The two lowest [3,1]S° levels of four electrons on a many-valley donor of charge 18, by Lehmann's method

In an isotropic effective-mass model, four electrons with spin and valley labels are bound to a fixed charge Z = 18. In the continuum and in effective hartree, H = Σᵢ(pᵢ²/2 − 18/rᵢ) + Σᵢ<ⱼ 1/rᵢⱼ. The sector [3,1]S° has an orbital function of Young symmetry [3,1] (three electrons can share an orbital, but not four), L = 0 and odd parity, with multiplets at E₁ ≤ E₂ ≤ …. Enclose E₁ and E₂.

Bounds and ranges are rounded outwards (lower ends down, upper ends up), with c and η rounded up. Gaps and the last table's ranges come from the printed numbers.

For a large nuclear charge Z, first-order perturbation theory gives:
order as Z → ∞ | configuration | energy | at Z = 18
1 | 1s2p²3p | −(29/36)Z² + 0.9500Z | −243.90
2 | 1s2p²4p | −(25/32)Z² + 0.8348Z | −238.10
3 | 1s2p²5p | −(77/100)Z² + 0.7771Z | −235.49

Lehmann's method needs a proved count of the [3,1]S° levels below some ρ. Bazley's inequality 1/r₁₂ ≥ P(P r₁₂ P)⁻¹P gives solvable Hamiltonians below H, where P projects on pairs from a set of hydrogenic and compact Slater-type orbitals. All omitted orbitals of each l are lowered to the first of them (marked ≥) and feel no repulsion, so the lowest state that uses one is infinitely degenerate, and caps every bound.
orbitals | states | cap (core + omitted orbitals) | E₁ ≥ | E₂ ≥ | E₃ ≥
no repulsion | – | – | −261 | −253.125 | −249.48
1s, 2p–5p | 24 | [2,1]Pᵉ + ≥6p at −237.507 | −246.655 | −240.566 | −237.822
1s, 2p–5p + 5 compact | 510 | [2,1]Pᵉ + ≥6p at −236.269 | −245.152 | −239.186 | −236.530
1s, 2p–6p + 9 compact | 2680 | [2,1]Pᵉ + ≥7p at −234.972 | −244.980 | −239.024 | −236.352
1s, 2p–6p + 25 compact | 51236 | [2,1]Pᵉ + ≥7p at −234.867 | −244.811 | −238.890 | −236.213

From above, 500 Gaussians exp(−Σ aᵢⱼ rᵢ·rⱼ) times u·(v × w), with u, v and w linear in the rᵢ, projected on [3,1]S°, give E₁ ≤ −244.7045 and E₂ ≤ −238.7838. E₁ and E₂ are at least 5.8 apart; E₂ and E₃ are at least 2.5 apart. So exactly two levels lie below ρ = −236.213.

If (H − x)(H − ρ)/(H + c) is negative on a j-dimensional trial space, with H + c > 0, at least j levels lie between x and ρ. For normalized Ritz vectors ψᵢ with values Uᵢ, the inverse is needed only on Rᵢ = (H − Uᵢ)ψᵢ, and only from above (Goerisch). Split H into kinetic and potential energy, T + V. In this sector H ≥ −244.811, so a dilation gives 0.84T + V ≥ −244.811/0.84. Hence H + c ≥ 0.16(T + 40) for c = 297.9 ≥ 0.16 × 40 + 244.811/0.84. Heat kernels then give a matrix η ≥ ⟨Rᵢ,(T + 40)⁻¹Rⱼ⟩. As (ρ + c)/0.16 ≤ 386, level i loses about 386ηᵢᵢ/(ρ − Uᵢ) while that is well below the spacings. Otherwise a higher vector's loss can drag down the levels beneath it. The proved bounds solve the whole 2×2 problem, in ball arithmetic.
15 Gaussians (3.9 s):
  U₁ = −243.590, ‖R₁‖² = 14300, η₁₁ = 0.789, proved E₁ ≥ −289.4
  U₂ = −237.272, ‖R₂‖² = 14500, η₂₂ = 1.01, proved E₂ ≥ −267.0
50 Gaussians (21 s):
  U₁ = −244.616, ‖R₁‖² = 4870, η₁₁ = 0.0645, proved E₁ ≥ −248.31
  U₂ = −238.692, ‖R₂‖² = 5160, η₂₂ = 0.0730, proved E₂ ≥ −247.34
180 Gaussians (190 s):
  U₁ = −244.701, ‖R₁‖² = 1290, loss ≈ 386 × 0.00293/8.49 = 0.13, proved E₁ ≥ −244.835
  U₂ = −238.779, ‖R₂‖² = 1270, loss ≈ 386 × 0.00396/2.57 = 0.59, proved E₂ ≥ −239.367
500 Gaussians (1400 s):
  U₁ = −244.7045, ‖R₁‖² = 309, loss ≈ 386 × 2.27×10⁻⁴/8.49 = 0.010, proved E₁ ≥ −244.7149
  U₂ = −238.7838, ‖R₂‖² = 341, loss ≈ 386 × 3.04×10⁻⁴/2.57 = 0.046, proved E₂ ≥ −238.8295

Lower bounds with 500 Gaussians, and gaps relative to binding energies of about 13.2 and 7.31:
method | E₁ | E₂
comparison Hamiltonian | −244.811 (0.81%) | −238.890 (1.5%)
Lehmann without the weight 1/(H + c) | −372 (964%) | −281.1 (579%)
one vector, ρ = the next comparison level | −244.7189 (0.11%) | −238.8295 (0.63%)
one vector, ρ = the bound just proved for the level above | −244.7188 (0.11%) | −238.8295 (0.63%)
both vectors together | −244.7149 (0.079%) | −238.8295 (0.63%)
For E₁, moving ρ from −238.890 to −236.213 by including the higher vector narrows the gap by a factor of 1.4.

Only a core of unnatural parity couples with a free electron to S°. The [3,1]S° continuum starts at the lowest [2,1]Pᵉ level of three electrons, which a separate calculation puts in [−231.560, −231.470]. The best enclosures follow, with each binding energy also written as 112.5/ν². The last two columns are the trial states', and uncertified.
i | Eᵢ | Eᵢ − E₁ | binding | ν | ⟨Σrᵢ⟩ | repulsion
1 | [−244.7149, −244.7045] | 0 | [13.14, 13.25] | [2.913, 2.927] | 1.48 | 15.49
2 | [−238.8295, −238.7838] | [5.875, 5.932] | [7.22, 7.36] | [3.909, 3.948] | 2.16 | 13.66